A few dressed operators in place of all of T1 and T2: 10 electrons in 8 orbitals of triplet methyl isocyanate with its N–C3 bond stretched to 2.65 Å

Triplet methyl isocyanate (C₂H₃NO, SMILES CN=C=O, with its heavy atoms numbered from the left), with its N–C3 bond stretched from 1.29 to 2.65 Å. Bond lengths in Å: C3–O 1.22. We keep 10 electrons in 8 atom-centred combinations of ROHF/6-31G orbitals of the triplet, and freeze the other 20. They are 1 = sp(N), 2 = sp(C3), 3 = p(C3), 4 = p(O), 5 = p′(C3), 6 = p′(O), 7 = p(N), 8 = p′(N).

H = Σ h_pq E_pq + ½ Σ (pq|rs)(E_pq E_rs − δ_qr E_ps), where E_pq = a_p†a_q + b_p†b_q, and a and b annihilate up and down electrons. Our bounds are for this finite model, defined by these rounded integrals, with h_pq = h_qp, (pq|rs) = (qp|rs) = (rs|pq) and all others zero. Repulsion integrals under 3 were replaced by their mean field. All energies are in millihartree.
h11 = −3787, h22 = −3550, h33 = −3412, h44 = −3657, h55 = −3373, h66 = −3654, h77 = −3276, h88 = −3289, h12 = −11, h13 = 4, h14 = 2, h15 = 2, h17 = −53, h18 = −103, h23 = 118, h24 = −1, h27 = −11, h28 = −8, h34 = −117, h37 = 14, h38 = 8, h47 = −4, h48 = −5, h56 = −121, h57 = −10, h58 = 4, h67 = 4, h68 = −1, h78 = −7
(11|11) = 755, (11|22) = 238, (11|33) = 221, (11|44) = 154, (11|55) = 212, (11|66) = 153, (11|77) = 636, (11|88) = 637, (22|22) = 654, (22|33) = 579, (22|44) = 306, (22|55) = 578, (22|66) = 306, (22|77) = 210, (22|88) = 213, (33|33) = 638, (33|44) = 365, (33|55) = 570, (33|66) = 357, (33|77) = 200, (33|88) = 204, (44|44) = 824, (44|55) = 357, (44|66) = 741, (44|77) = 146, (44|88) = 148, (55|55) = 635, (55|66) = 364, (55|77) = 192, (55|88) = 194, (66|66) = 824, (66|77) = 145, (66|88) = 146, (77|77) = 667, (77|88) = 601, (88|88) = 669
(17|17) = 109, (18|18) = 109, (23|23) = 102, (25|25) = 102, (34|34) = 5, (35|35) = 33, (46|46) = 42, (56|56) = 5, (78|78) = 33
(11|14) = −4, (11|18) = 3, (11|23) = −30, (11|28) = −4, (11|34) = −3, (22|12) = −6, (22|13) = 7, (22|17) = 12, (22|18) = 21, (22|34) = −11, (22|38) = 3, (22|56) = −11, (22|78) = 3, (33|12) = −6, (33|13) = 10, (33|17) = 11, (33|18) = 22, (33|23) = −6, (33|34) = −5, (33|38) = 5, (33|56) = −4, (33|57) = −3, (33|78) = 3, (44|12) = −3, (44|13) = 6, (44|17) = 6, (44|18) = 13, (44|34) = −16, (44|38) = 3, (44|56) = −14, (55|12) = −7, (55|13) = 9, (55|17) = 10, (55|18) = 19, (55|23) = −3, (55|34) = −5, (55|38) = 5, (55|56) = −4, (55|57) = −4, (66|12) = −3, (66|13) = 6, (66|17) = 6, (66|18) = 13, (66|34) = −14, (66|38) = 3, (66|56) = −16, (77|12) = −3, (77|14) = −3, (77|23) = −26, (77|27) = −3, (77|28) = −5, (77|38) = 3, (88|14) = −3, (88|23) = −28, (88|27) = −3, (88|28) = −6, (88|38) = 3, (88|48) = −3
(15|25) = −3, (17|23) = −3, (17|25) = 5, (18|23) = −8, (18|38) = −3, (23|24) = −6, (23|38) = 3, (25|26) = −6, (34|56) = 3, (35|46) = 4

Can we bound the energy E of the lowest triplet to within 3 with a few well-chosen sums of cubic operators? The variational 2-RDM (two-electron reduced density matrix) lower bound, or bootstrap, is a semidefinite program. Its unknowns are the one- and two-body moments (expectation values), and it minimizes ⟨H⟩ under conditions that the true state meets. The moments that it finds, the minimizer, need not be those of any state. They can be taken real, and averaged over spin rotations. For an open shell, averaging over rotations makes the program smaller but the bound weaker. We start with the sum rules ⟨N⟩ = 10, ⟨E_pq N⟩ = 10⟨E_pq⟩ and ⟨S²⟩ = 2, and with ⟨O†O⟩ ≥ 0 for every O that removes two electrons (the P condition), adds two (Q) or moves one (G). The three-index conditions T1 and T2 are large, so we impose them only on a few chosen operators, such as eigenvectors of their matrices at the current minimizer. Each can give a separate inequality, or a row of a small matrix, which covers their combinations too. At each step we try further conditions, shortlist them by their results, and from that list keep the cheapest that meets the target, or else the cheapest that gains at least three quarters as much as the best.

For orbital 1, say, α1 = a1†a1, β1 = b1†b1, α1′ = 1 − α1, n1 = E11, m1 = 2 − n1, q1 = n1 − 1, S1 is its spin, and z1 and s1 project on zero and single occupation. A configuration lists the number of electrons in each orbital. The upper bound comes from a truncated configuration-interaction (CI) trial state, here multireference CISD (up to two electrons moved from 22110211 or 22021111), at −21088.75. Its main configurations, with their weights rounded down, are 22110211 29.5%, 22021111 29.5%, 22020211 16.9%, 22111111 15.0%, 22200211 2.4%, 22022011 2.3%. We build several such states with the help of full CI, which is affordable here, and pick one with a small error. Full CI also guides the search, by showing how much is left to gain. Numbers are computed in floating point unless they are called proved. Proved bounds are rounded outwards. Unproved energies and gains can be off by 1 in their last digit, as we round them so that they add up. Working uses the printed numbers, an expectation value given without working uses the unrounded moments, and a 0 may be a small number rounded.

Step 1. P, Q and G give −21100.48, which leaves a gap of 11.73. We show a few of the moments, rounded, in units of 10⁻⁴. We mostly pick ones that differ a lot from the trial state's, or that a test below depends on.
moment | meaning | trial state | minimizer
z2 | sp(C3) empty | 150 | 266
S2·S5 | spin correlation of sp(C3) and p′(C3) | 1 | 87
S3·S8 | spin correlation of p(C3) and p′(N) | −34 | −588
S4·S8 | spin correlation of p(O) and p′(N) | 30 | 269
S6·S7 | spin correlation of p′(O) and p(N) | 3 | 183
E32² | a pair from sp(C3) to p(C3) | −1175 | −1557
E52² | a pair from sp(C3) to p′(C3) | −1188 | −1639
Against the trial state, the minimizer changes the terms of H that move no electrons by −0.8. Among the others, it saves most on moving a pair from sp(C3) to p′(C3) (−4.6), then a pair from sp(C3) to p(C3) (−3.9), then an electron from p(C3) to p′(N) (−2.0).

Erdahl's T1 condition is ⟨O†O + OO†⟩ ≥ 0 for any sum O of products of three annihilators. The three-body terms cancel. T2 is like T1, but for products of a creator followed by two annihilators.
We count one eigenvector for each spin multiplet, and mark the quartets with a star. T1's lowest eigenvalues are −184, −176, −165, −161, −157, −153, −148, −140, −132, −127, −111, −106. T2's lowest eigenvalues are −292, −282, −274, −258, −244, −243*, −240, −235, −226, −223, −214, −212. The lowest eigenvector of T2 begins 0.25 a2†b5a2 − 0.25 a5†b3a3 + 0.24 b2†b5b2 + 0.20 b6†b6b5 + 0.19 a6†a6b5. These terms carry 26% of its weight, and on their own give ⟨O†O + OO†⟩ = 644, so the small terms are what makes it negative.

To find the numbered tests, we scan thousands of simple three-index inequalities at the minimizer, and pick a few that it breaks, favouring short ones with a large estimated gain.

T2′ extends T2 by letting each of its two squares add its own single annihilators, on any of the same orbitals, to O.
(1) This tests the spins and occupations of sp(C3) and p′(C3) with the T2′ operators u = a2E25 and v = m2a5, writing (u,v) for ⟨u†v + vu†⟩.
(u,u) = ⟨m2 − z2 − 2 S2·S5⟩ = 658 − 266 − 2(87) = 218
(v,v) = ⟨m2 + 2 z2⟩ = 658 + 2(266) = 1190
(u,v) = ⟨½ m2 + z2⟩ = ½(658) + 266 = 595
For O = 2u − v, (O,O) = 4(218) + 1190 − 4(595) = −318, which is impossible. The trial state gives 105. Mixing in 318/423 ≈ 75% of the trial state would repair it, so alone it can close at most that much of the gap.

Three sets in braces give the orbitals for each of O's three factors. Eigenvectors halfway to the trial state are taken at the mean of its moments and the minimizer's.
A condition's cost is its number of Lagrange multipliers: one for an equation or inequality, and r(r + 1)/2 for each spin block with r rows, which makes 6304 for P, Q and G. Its gain is the rise in the bound when we add it and solve again.
To search for good orbitals for a type of condition, we estimate the gains of many choices, solve with up to three of the most promising, and list the best. Other candidates may just take the orbitals of a numbered test. In all we solve with 12 conditions, and list 11.
condition | cost | gain
lowest T2 eigenvector | 1 | 0.68
(1) alone | 1 | 0.24
10 lowest T1 eigenvectors as separate inequalities | 10 | 0.91
10 lowest T2 eigenvectors as separate inequalities | 10 | 0.87
20 lowest T1 eigenvectors as separate inequalities | 20 | 0.92
10 lowest T2 eigenvectors as one matrix | 46 | 1.79
10 lowest T1 eigenvectors as one matrix | 55 | 1.60
10 lowest T1 eigenvectors halfway to the trial state as one matrix | 55 | 2.51
T1 on {2}{3,4,5,6}{3,4,5,6} | 157 | 1.68
20 lowest T2 eigenvectors as one matrix | 174 | 2.54
T2′ on the commutators [H, a_p] | 300 | 0.58
We keep the 10 lowest T1 eigenvectors halfway to the trial state as one matrix, and the gap falls to 9.22.

Step 2.
moment | meaning | trial state | minimizer
z2 | sp(C3) empty | 150 | 231
S2·S5 | spin correlation of sp(C3) and p′(C3) | 1 | 60
S3·S8 | spin correlation of p(C3) and p′(N) | −34 | −300
S4·S8 | spin correlation of p(O) and p′(N) | 30 | 233
E52² | a pair from sp(C3) to p′(C3) | −1188 | −1525

T1's lowest eigenvalues are −167, −124, −107, −95, −91, −89, −86, −83, −74, −69, −68*, −62. T2's lowest eigenvalues are −252, −224, −212, −201, −197, −189, −187, −183, −175, −168, −161, −159. The lowest eigenvector of T2 begins 0.40 a3†a7b3 + 0.33 a4†a7b4 − 0.26 a8†b7a7 − 0.25 a3†a8b3 − 0.22 a4†a8b4. These terms carry 45% of its weight, and on their own give ⟨O†O + OO†⟩ = −1.

(2) This tests the amplitude for moving an electron from sp(C3) to p′(N) with the T2′ operators u = a2E25, v = m2a5 and w = E25a8.
(u,u) = ⟨m2 − z2 − 2 S2·S5⟩ = 218
(v,v) = ⟨m2 + 2 z2⟩ = 1031
(w,w) = ⟨½ − ½ q5 − ½ q8 + ½ m2q5 + ½ m2q8 + ½ q5q8 − 2 S2·S5⟩ = 7301
(u,v) = ⟨½ m2 + z2⟩ = 515
(u,w) = ⟨−½ E82 + ½ E82m2 + ½ E82q5⟩ = −538
(v,w) = ⟨−½ E82 − ½ E82m2 − ½ E52E85⟩ = −361
For O = 17u − 8v + w, (O,O) = 289(218) + 64(1031) + 7301 − 272(515) + 34(−538) − 16(−361) = −16309, which is impossible. The trial state gives 5904. So alone it can close at most 16309/22213 ≈ 73% of the gap.

We solve with 11 conditions, and list 10.
condition | cost | gain
lowest T2 eigenvector | 1 | 0.09
(2) alone | 1 | 0.16
10 lowest T1 eigenvectors as separate inequalities | 10 | 0.45
10 lowest T2 eigenvectors as separate inequalities | 10 | 0.32
20 lowest T2 eigenvectors as separate inequalities | 20 | 0.38
10 lowest T1 eigenvectors as one matrix | 55 | 0.59
10 lowest T1 eigenvectors halfway to the trial state as one matrix | 55 | 1.04
10 lowest T2 eigenvectors as one matrix | 55 | 0.38
T1 on {2,8}{3,4}{5,6} | 172 | 0.89
10 lowest T1 eigenvectors in one matrix with those kept | 210 | 1.33
We keep the 10 lowest T1 eigenvectors halfway to the trial state as one matrix, and the gap falls to 8.18.

Step 3.
moment | meaning | trial state | minimizer
z2 | sp(C3) empty | 150 | 229
S3·S8 | spin correlation of p(C3) and p′(N) | −34 | −354
S4·S8 | spin correlation of p(O) and p′(N) | 30 | 262
S5·S6 | spin correlation of p′(C3) and p′(O) | −3462 | −3527
E52² | a pair from sp(C3) to p′(C3) | −1188 | −1523

T1's lowest eigenvalues are −91, −77, −64, −61, −57, −52, −49, −47, −39, −38, −36, −32. T2's lowest eigenvalues are −148, −140, −134, −125, −121, −114, −112, −111, −105, −105, −97, −96. The lowest eigenvector of T2 begins 0.32 a5†a8b5 + 0.29 a6†a8b6 + 0.20 a5†a8b3 + 0.18 a6†a8b4 + 0.18 a3†a8b5. These terms carry 29% of its weight, and on their own give ⟨O†O + OO†⟩ = 73.

(3) This tests the spins and occupations of sp(C3), p′(C3) and p′(O) with the T2 operators u = b5†a5a6, v = b2†a2a6 and w = b3†a3a6.
(u,u) = ⟨α5β5′α6 + α5′β5α6′⟩ = ⟨½ s5 + ⅔ S5·S6⟩ = ½(4695) + ⅔(−3527) ≈ −3.8, which is already impossible
(v,v) = ⟨α2β2′α6 + α2′β2α6′⟩ = ⟨½ m2 − z2 + ⅔ S2·S6⟩ = ½(527) − 229 + ⅔(−25) ≈ 17.8
(w,w) = ⟨α3β3′α6 + α3′β3α6′⟩ = ⟨½ s3 + ⅔ S3·S6⟩ = ½(4731) + ⅔(−166) ≈ 2255
(u,v) = ⟨−a2†b5†b2a5⟩ = ⟨⅔ S2·S5⟩ = ⅔(25) ≈ 16.7
(u,w) = ⟨−a3†b5†b3a5⟩ = ⟨⅔ S3·S5⟩ = ⅔(161) ≈ 107
(v,w) = ⟨−a2†b3†b2a3⟩ = ⟨⅔ S2·S3⟩ = ⅔(20) ≈ 13.3
For O = 19u − 9v − w, (O,O) = 361(−3.8) + 81(17.8) + 2255 − 342(16.7) − 38(107) + 18(13.3) = −7213, which is impossible. The trial state gives 4033.

We solve with 11 conditions, and list 10.
condition | cost | gain
lowest T1 eigenvector | 1 | 0.04
lowest T2 eigenvector | 1 | 0.03
(3) with any coefficients | 6 | 0.04
10 lowest T1 eigenvectors as separate inequalities | 10 | 0.13
10 lowest T2 eigenvectors as separate inequalities | 10 | 0.20
10 lowest T1 eigenvectors as one matrix | 55 | 0.22
10 lowest T2 eigenvectors as one matrix | 55 | 0.30
10 lowest T2 eigenvectors halfway to the trial state as one matrix | 55 | 0.84
T2 on {2,5,8}†{6}{2,5} | 99 | 0.06
10 lowest T1 eigenvectors in one matrix with those kept | 465 | 0.97
We keep the 10 lowest T2 eigenvectors halfway to the trial state as one matrix, and the gap falls to 7.34.

Step 4.
moment | meaning | trial state | minimizer
q3 | excess electrons in p(C3) | −4535 | −4388
S3·S7 | spin correlation of p(C3) and p(N) | −14 | −106
S6·S7 | spin correlation of p′(O) and p(N) | 3 | −75
E32² | a pair from sp(C3) to p(C3) | −1175 | −1413
E52² | a pair from sp(C3) to p′(C3) | −1188 | −1487
Against the trial state, the minimizer changes the terms of H that move no electrons by +1.1. Among the others, it saves most on moving a pair from sp(C3) to p′(C3) (−3.1), then a pair from sp(C3) to p(C3) (−2.4).

T1's lowest eigenvalues are −92, −85, −82, −66, −65, −55, −44, −40, −35, −33, −27, −25. T2's lowest eigenvalues are −176, −163, −129, −125, −113, −107, −106, −99, −95, −92, −91, −84. The lowest eigenvector of T2 begins 0.34 a3†a8b3 − 0.24 a3†a8b5 + 0.23 a8†b8a8 + 0.21 a7†a8b7 + 0.20 a4†a8b4 − 0.20 a5†a8b3. These terms carry 35% of its weight, and on their own give ⟨O†O + OO†⟩ = 505.

(4) This tests the amplitude for moving a pair from sp(C3) to p(C3) with the T2 operators u = b2†a3a4, v = b8†a3a4 and w = b3†a2a4.
(u,u) = ⟨β2′α3α4 + β2α3′α4′⟩ = ⟨¼ − ¼ q3 − ¼ q4 + ¼ m2q3 + ¼ m2q4 + ¼ q3q4 + ⅓ S2·S3 + ⅓ S2·S4 + ⅓ S3·S4⟩ = 103
(v,v) = ⟨α3α4β8′ + α3′α4′β8⟩ = ⟨¼ + ¼ q3q4 − ¼ q3q8 − ¼ q4q8 + ⅓ S3·S4 + ⅓ S3·S8 + ⅓ S4·S8⟩ = 105
(w,w) = ⟨α2β3′α4 + α2′β3α4′⟩ = ⟨¼ − ¼ q3 + ¼ q4 + ¼ m2q3 − ¼ m2q4 − ¼ q3q4 + ⅓ S2·S3 + ⅓ S2·S4 + ⅓ S3·S4⟩ = 4859
(u,v) = ⟨b8†b2 − b8†b2α3 − b8†b2α4⟩ = ⟨−⅙ E82 − ⅓ E82q3 − ⅓ E82q4 − ⅙ E32E83 − ⅙ E42E84⟩ = −40
(u,w) = ⟨−a3†b3†b2a2⟩ = ⟨−½ E32²⟩ = 707
(v,w) = ⟨−a3†b3†b8a2⟩ = ⟨−½ E32E38⟩ = 11
For O = 7u + 2v − w, (O,O) = 49(103) + 4(105) + 4859 + 28(−40) − 14(707) − 4(11) = −736, which is impossible. The trial state gives 833. So alone it can close at most 736/1569 ≈ 47% of the gap.

We solve with 11 conditions, and list 10.
condition | cost | gain
lowest T2 eigenvector | 1 | 0.04
(4) alone | 1 | 0.01
10 lowest T1 eigenvectors as separate inequalities | 10 | 0.09
10 lowest T2 eigenvectors as separate inequalities | 10 | 0.18
20 lowest T1 eigenvectors as separate inequalities | 20 | 0.10
10 lowest T1 eigenvectors as one matrix | 55 | 0.14
10 lowest T2 eigenvectors as one matrix | 55 | 0.24
10 lowest T2 eigenvectors in one matrix with those kept | 210 | 0.40
T2 on {5,6}†{5,6}{1,3,4} | 378 | 0.09
10 lowest T1 eigenvectors in one matrix with those kept | 465 | 0.68
We keep the 10 lowest T1 eigenvectors in one matrix with those kept, and the gap falls to 6.66.

Step 5.
moment | meaning | trial state | minimizer
q5 | excess electrons in p′(C3) | −4638 | −4494
S3·S7 | spin correlation of p(C3) and p(N) | −14 | −147
S3·S8 | spin correlation of p(C3) and p′(N) | −34 | −186
E32² | a pair from sp(C3) to p(C3) | −1175 | −1414
E52² | a pair from sp(C3) to p′(C3) | −1188 | −1464

T1's lowest eigenvalues are −48, −44, −35, −34, −26, −24, −20, −19, −15, −15, −12, −10. T2's lowest eigenvalues are −102, −98, −93, −89, −82, −78, −75, −74, −71, −67, −64, −60. The lowest eigenvector of T2 begins 0.31 a2†a8b2 + 0.24 a4†a7b4 − 0.21 a5†a7b5 − 0.17 a4†b7a7 − 0.17 a6†a7b6. These terms carry 26% of its weight, and on their own give ⟨O†O + OO†⟩ = 133.

(5) This tests the amplitude for moving a pair from sp(C3) to p′(C3) with the T2 operators u = a2†a5a6 and v = b5†b2a6.
(u,u) = ⟨α2′α5α6 + α2α5′α6′⟩ = ⟨¼ − ¼ q5 − ¼ q6 + ¼ m2q5 + ¼ m2q6 + ¼ q5q6 − ⅓ S2·S5 − ⅓ S2·S6 + ⅓ S5·S6⟩ = 102
(v,v) = ⟨β2β5′α6 + β2′β5α6′⟩ = ⟨¼ − ¼ q5 + ¼ q6 + ¼ m2q5 − ¼ m2q6 − ¼ q5q6 − ⅓ S2·S5 − ⅓ S2·S6 + ⅓ S5·S6⟩ = 4878
(u,v) = ⟨a5†b5†b2a2⟩ = ⟨½ E52²⟩ = −732
For O = 7u + v, (O,O) = 49(102) + 4878 + 14(−732) = −372, which is impossible. The trial state gives 612. So alone it can close at most 372/984 ≈ 38% of the gap.

We solve with 11 conditions, and list 10.
condition | cost | gain
lowest T1 eigenvector | 1 | 0.03
lowest T2 eigenvector | 1 | 0.05
(5) alone | 1 | 0.01
10 lowest T1 eigenvectors as separate inequalities | 10 | 0.08
10 lowest T2 eigenvectors as separate inequalities | 10 | 0.14
10 lowest T1 eigenvectors as one matrix | 55 | 0.13
10 lowest T2 eigenvectors as one matrix | 55 | 0.20
10 lowest T2 eigenvectors in one matrix with those kept | 210 | 0.36
T2 on {2,5}†{6,7}{2,5,6} | 308 | 0.02
10 lowest T1 eigenvectors in one matrix with those kept | 820 | 0.30
We keep the 10 lowest T2 eigenvectors in one matrix with those kept, and the gap falls to 6.30.

Step 6.
moment | meaning | trial state | minimizer
S3·S7 | spin correlation of p(C3) and p(N) | −14 | −89
S3·S8 | spin correlation of p(C3) and p′(N) | −34 | −171
S4·S8 | spin correlation of p(O) and p′(N) | 30 | 187
E32² | a pair from sp(C3) to p(C3) | −1175 | −1377
E52² | a pair from sp(C3) to p′(C3) | −1188 | −1443

T1's lowest eigenvalues are −39, −34, −22, −21, −19, −18, −17, −13, −12, −8.5, −7.3, −6.6. T2's lowest eigenvalues are −108, −92, −80, −68, −63, −60, −60, −53, −50, −46, −44, −44. The lowest eigenvector of T2 begins 0.46 a6†a7b6 − 0.25 a8†b7a7 − 0.25 a6†a8b6 − 0.23 a6†b7a6 + 0.22 b6†b7b6. These terms carry 44% of its weight, and on their own give ⟨O†O + OO†⟩ = 847.

We solve with 10 conditions, and list 9.
condition | cost | gain
lowest T1 eigenvector | 1 | 0.01
10 lowest T1 eigenvectors as separate inequalities | 10 | 0.06
10 lowest T2 eigenvectors as separate inequalities | 10 | 0.08
20 lowest T2 eigenvectors as separate inequalities | 20 | 0.16
10 lowest T1 eigenvectors as one matrix | 55 | 0.11
10 lowest T2 eigenvectors as one matrix | 55 | 0.11
T1 on {7}{2,5,7,8}{2,4,6,7,8} | 370 | 0.00
10 lowest T2 eigenvectors in one matrix with those kept | 465 | 0.22
10 lowest T1 eigenvectors in one matrix with those kept | 820 | 0.20
We keep the 10 lowest T2 eigenvectors in one matrix with those kept, and the gap falls to 6.08.

We stop here, at our limit of six steps.

These six additions cost 1305, and fall short of the target. Leaving out each addition in turn would lose 0.00, 0.00, 0.00, 0.68, 0.00 and 0.22. For comparison, P, Q and G would leave 6.37 with all of T1 at a cost of 15792, or 2.48 with all of T2′ at a cost of 164856.

For the member of the multiplet with Sz = S, which S₊ annihilates, instead of the average over rotations, P, Q and G alone would cost 18200 and leave an energy gap of 9.21.

For the conditions that we kept, the Lagrange multipliers write H as a constant plus terms with nonnegative expectation values (a sum-of-squares certificate, too long to print). Rounding them and the trial state, checking in exact arithmetic and rounding the result outwards proves −21094.83 ≤ E ≤ −21088.74.
Evaluating the certificate in the trial state shows where the remaining gap is, rounded so as to add up: 0.05 in P, 1.29 in Q, 3.69 in G, 0.46 in step 4's addition and 0.59 in step 6's addition. The other conditions have under 0.01 each. Full CI gives −21090.84, so 2.09 of the gap is the trial state's own error.